Certified correlations of the spin-1 Heisenberg double comb

Each cell n ∈ ℤ has spins aₙ, bₙ and cₙ of length 1 (ħ = 1), and

H = Σₙ [bₙ·bₙ₊₁ + aₙ·bₙ + bₙ·cₙ].

Bound the mean of O = (aₙ·bₙ)², averaged over n, in every ground state, and then other correlations.

Bounds are rounded outwards (lower ones down, upper ones up). Widths come from the printed bounds.

The spectrum of O runs from 1 to 4. A matrix-product state of bond dimension χ = 48 has energy at most U = −3.7142 per cell. A ground state of H is a trial state for H + tΣₙO, so if that operator's energy is at least L(t), then t⟨O⟩ ≥ L(t) − U.

For t = 1, that operator is the sum of the translates of

K = b₁·b₂ + 0.9 a₁·b₁ + 0.1 a₂·b₂ + b₁·c₁ + 0.9 (a₁·b₁)² + 0.1 (a₂·b₂)².

The lowest sectors of K begin at −2.108 for total spin 1, −2.128 for 2 and −2.021 for 3. So ⟨O⟩ ≥ (−2.128 + 3.7142)/1 ≥ 1.586.

For t = −1, take

K = b₁·b₂ + a₁·b₁ + b₁·c₁ − 0.75 (a₁·b₁)² − 0.25 (a₂·b₂)².

The lowest sectors of K begin at −6.892 for total spin 1, −6.406 for 2 and −6.385 for 3. So ⟨O⟩ ≤ (−6.892 + 3.7142)/(−1) ≤ 3.178.

Averaged over translations, any state's density matrix on the consecutive sites b₁, c₁, a₂, b₂, c₂, a₃, b₃ (written b₁…b₃) has equal marginals on its first and last four spins. Minimizing the energy over all such matrices, at round values of t picked with hindsight from the optimization below, gives:

t | L(t) | ⟨O⟩
−1 | −6.777 | ≤ 3.063
−0.5 | −5.186 | ≤ 2.944
−0.2 | −4.3397 | ≤ 3.128
0.2 | −3.3510 | ≥ 1.816
0.5 | −2.711 | ≥ 2.006
1 | −1.874 | ≥ 1.840

With t optimized for each side, and shown rounded, the interval closes as follows. Each row rests on separate certificates, which are not printed. At infinite t, H drops out, which leaves a bound on O alone, such as an end of its spectrum. Widths are fractions of the operator's spectral range.

best cluster tried of each length, by L(0) | L(0) | best t (lower, upper) | ⟨O⟩ | width | time
b₁…b₂ | −4.646 | 1.405, −∞ | 1.091 to 4 | 97% | 0.3 s
a₁…b₂ | −4.00001 | 0.778, −0.7723 | 1.608 to 3.155 | 52% | 0.1 s
a₁…c₂ | −4.00001 | 0.767, −0.772 | 1.655 to 3.155 | 50% | 0.2 s
b₁…b₃ | −3.826 | 0.486, −0.476 | 2.007 to 2.942 | 31% | 1 s

Without any U, b₁…b₃ allows 1 to 4; with U = −2.99999 (χ = 1), 1.151 to 3.693; with U = −3.618 (χ = 2), 1.836 to 3.112; with U = −3.681 (χ = 4), 1.943 to 3.007.

The same method bounds other means. The last two columns, from the density matrix that gives L(0) and from the trial state, are uncertified.

operator | spectral range | proved on b₁…b₃ | width | at L(0) | trial state
bₙ·bₙ₊₁ | 3 | −1.281 to −0.764 | 17% | −1.068 | −0.977
aₙ·bₙ | 3 | −1.607 to −1.089 | 17% | −1.379 | −1.368
(aₙ·bₙ)² | 3 | 2.007 to 2.942 | 31% | 2.471 | 2.456
cₙ·aₙ₊₁ | 3 | −1.517 to −0.693 | 27% | −1.183 | −1.027
(cₙ·aₙ₊₁)² | 3 | 1.636 to 2.760 | 37% | 2.199 | 2.025
aₙ·cₙ | 3 | 0.788 to 1 | 7.1% | 0.999 | 1.000
bₙ·aₙ₊₁ | 3 | 0.708 to 1 | 9.7% | 0.968 | 0.873
aₙ·aₙ₊₁ | 3 | −1.574 to −0.461 | 37% | −1.223 | −1.026
aₙ·bₙ₊₁ | 3 | 0.658 to 1 | 11% | 0.972 | 0.873

These averages over n have consequences. The spins aₙ and bₙ are entangled for at least some n, as −1.089 < −1, the limit for separable states.